The hyperfine ground state of an organic radical with 20 nuclei

A spin 1/2, S₁, has H = Σ A S₁·I (model values, MHz) with 1 × ¹⁴N (I = 1, A = 60), 1 × ¹⁹F (I = 1/2, A = 50), 4 × ¹H (I = 1/2, A = 12), 9 × ¹H (I = 1/2, A = 6), 2 × ¹H (I = 1/2, A = −3) and 3 × ¹H (I = 1/2, A = −4). Bound the lowest energy E₀.

Bounds are rounded outwards (lower ones down, upper ones up), term by term in the sums for δ. Errors come from the printed bounds.

E₀ is at least the sum of the minima of H's parts, and for spins a ≤ b a dot product lies between −a(b+1) and ab. Nucleus by nucleus, E₀ ≥ −60×(1/2)×(1 + 1) − 50×(1/2)×(1/2 + 1) − 4×12×(1/2)×(1/2 + 1) − 9×6×(1/2)×(1/2 + 1) − 2×3×(1/2)×(1/2) − 3×4×(1/2)×(1/2) = −178.5.

Call the groups' total spins S₂ to S₇. A star of bonds has no sign problem, so by Perron–Frobenius the ground state has each at its largest size, K = 1 for S₂, 1/2 for S₃, 4×1/2 = 2 for S₄, 9×1/2 = 9/2 for S₅, 2×1/2 = 1 for S₆ and 3×1/2 = 3/2 for S₇. Lieb–Mattis gives its total spin, S = |1 + 1/2 + 2 + 9/2 − 1 − 3/2 − 1/2| = 5. The collinear state gives E₀ ≤ −(1/2)×(60×1 + 50×1/2 + 12×2 + 6×9/2 + 3×1 + 4×3/2) = −72.5, and group by group E₀ ≥ −60×(1/2)×(1 + 1) − 50×(1/2)×(1/2 + 1) − 12×(1/2)×(2 + 1) − 6×(1/2)×(9/2 + 1) − 3×(1/2)×1 − 4×(1/2)×(3/2) = −136.5.

Slice the couplings into nested layers, each with one coupling to a sum of spins S(…):
  10 S₁·S₂ ≥ −10×(1/2)×(1 + 1) = −10
  38 S₁·S(2,3) ≥ −38×(1/2)×(3/2 + 1) = −47.5
  6 S₁·S(2,3,4) ≥ −6×(1/2)×(7/2 + 1) = −13.5
  6 S₁·S(2,3,4,5) ≥ −6×(1/2)×(8 + 1) = −27
  −3 S₁·S₆ ≥ −3×(1/2)×1 = −1.5
  −4 S₁·S₇ ≥ −4×(1/2)×(3/2) = −3
So E₀ ≥ −102.5.

The negative couplings give at least −4.5, and the positive ones can be treated better. For spin 1/2 and A > 0 the ground state has every group up and the central spin down, mixed with single flip-flops. Its energy is −ΣAK/2 − δ, where the secular equation reads δ = Σ A²K/(2ΣAK + 2δ − A). Here 2ΣAK = 272 and A²K = 60²×1 = 3600, 50²×1/2 = 1250, 12²×2 = 288, 6²×9/2 = 162. The right side falls with δ, so upper and lower bounds alternate, starting from half the largest A:
  δ ≤ 30 gives δ ≥ 3600/272 + 1250/282 + 288/320 + 162/326 ≥ 13.23 + 4.43 + 0.9 + 0.49 = 19.05
  δ ≥ 19.05 gives δ ≤ 3600/250.1 + 1250/260.1 + 288/298.1 + 162/304.1 ≤ 14.4 + 4.81 + 0.97 + 0.54 = 20.72
  δ ≤ 20.72 gives δ ≥ 3600/253.44 + 1250/263.44 + 288/301.44 + 162/307.44 ≥ 14.204 + 4.744 + 0.955 + 0.526 = 20.429
  δ ≥ 20.429 gives δ ≤ 3600/252.858 + 1250/262.858 + 288/300.858 + 162/306.858 ≤ 14.238 + 4.756 + 0.958 + 0.528 = 20.48
So E₀ ≥ −4.5 − (272/4 + 20.48) = −92.98.

From above, couple spins of sizes a and b to c (a ⊗ b → c), step by step. In a coupled state Sᵢ acts as gᵢS(X) (projection theorem), with g = 1 at first. Joining X to Y adds the energy G times the product S(X)·S(Y), where G = Σ A gᵢgⱼ over the bonds between them:
  Align S(2,3) to 3/2: g = 1/3 for spin 1/2 and 2/3 for spin 1.
  Align S(4,5) to 13/2: g = 4/13 for spin 2 and 9/13 for spin 9/2.
  Align S(6,7) to 5/2: g = 2/5 for spin 1 and 3/5 for spin 3/2.
  S₁ with S(2,3), 1/2 ⊗ 3/2 → 1: product (2 − 0.75 − 3.75)/2 = −1.25, G = 60×(2/3) + 50×(1/3) = 170/3, energy −425/6; g scales by (0.75 − 1.25)/2 = −1/4 and 5/4.
  S(1,2,3) with S(4,5), 1 ⊗ 13/2 → 15/2: product (63.75 − 2 − 48.75)/2 = 6.5, G = 12×(−1/4)×(4/13) + 6×(−1/4)×(9/13) = −51/26, energy −12.75; g scales by (2 + 6.5)/63.75 = 2/15 and 13/15.
  S(1…5) with S(6,7), 15/2 ⊗ 5/2 → 5: product (30 − 63.75 − 8.75)/2 = −21.25, G = −3×(−1/30)×(2/5) − 4×(−1/30)×(3/5) = 0.12, energy −2.55.
So E₀ ≤ −425/6 − 12.75 − 2.55 = −1292/15, with S = 5.

Diagonalizing 360 states certifies −92.279 ≤ E₀ ≤ −92.278 MHz. Measured from the upper end, and relative to the 19.778 that it gains below the collinear state, the errors are 436% for nuclei, 224% for groups, 52% for layers, 3.5% for δ and 31% for the coupled state. At total Sᶻ = 5, ⟨Sᶻ⟩ ≈ −0.345 for S₁, 0.836 for S₂, 0.432 for S₃, 1.867 for S₄, 4.286 for S₅, −0.831 for S₆ and −1.245 for S₇.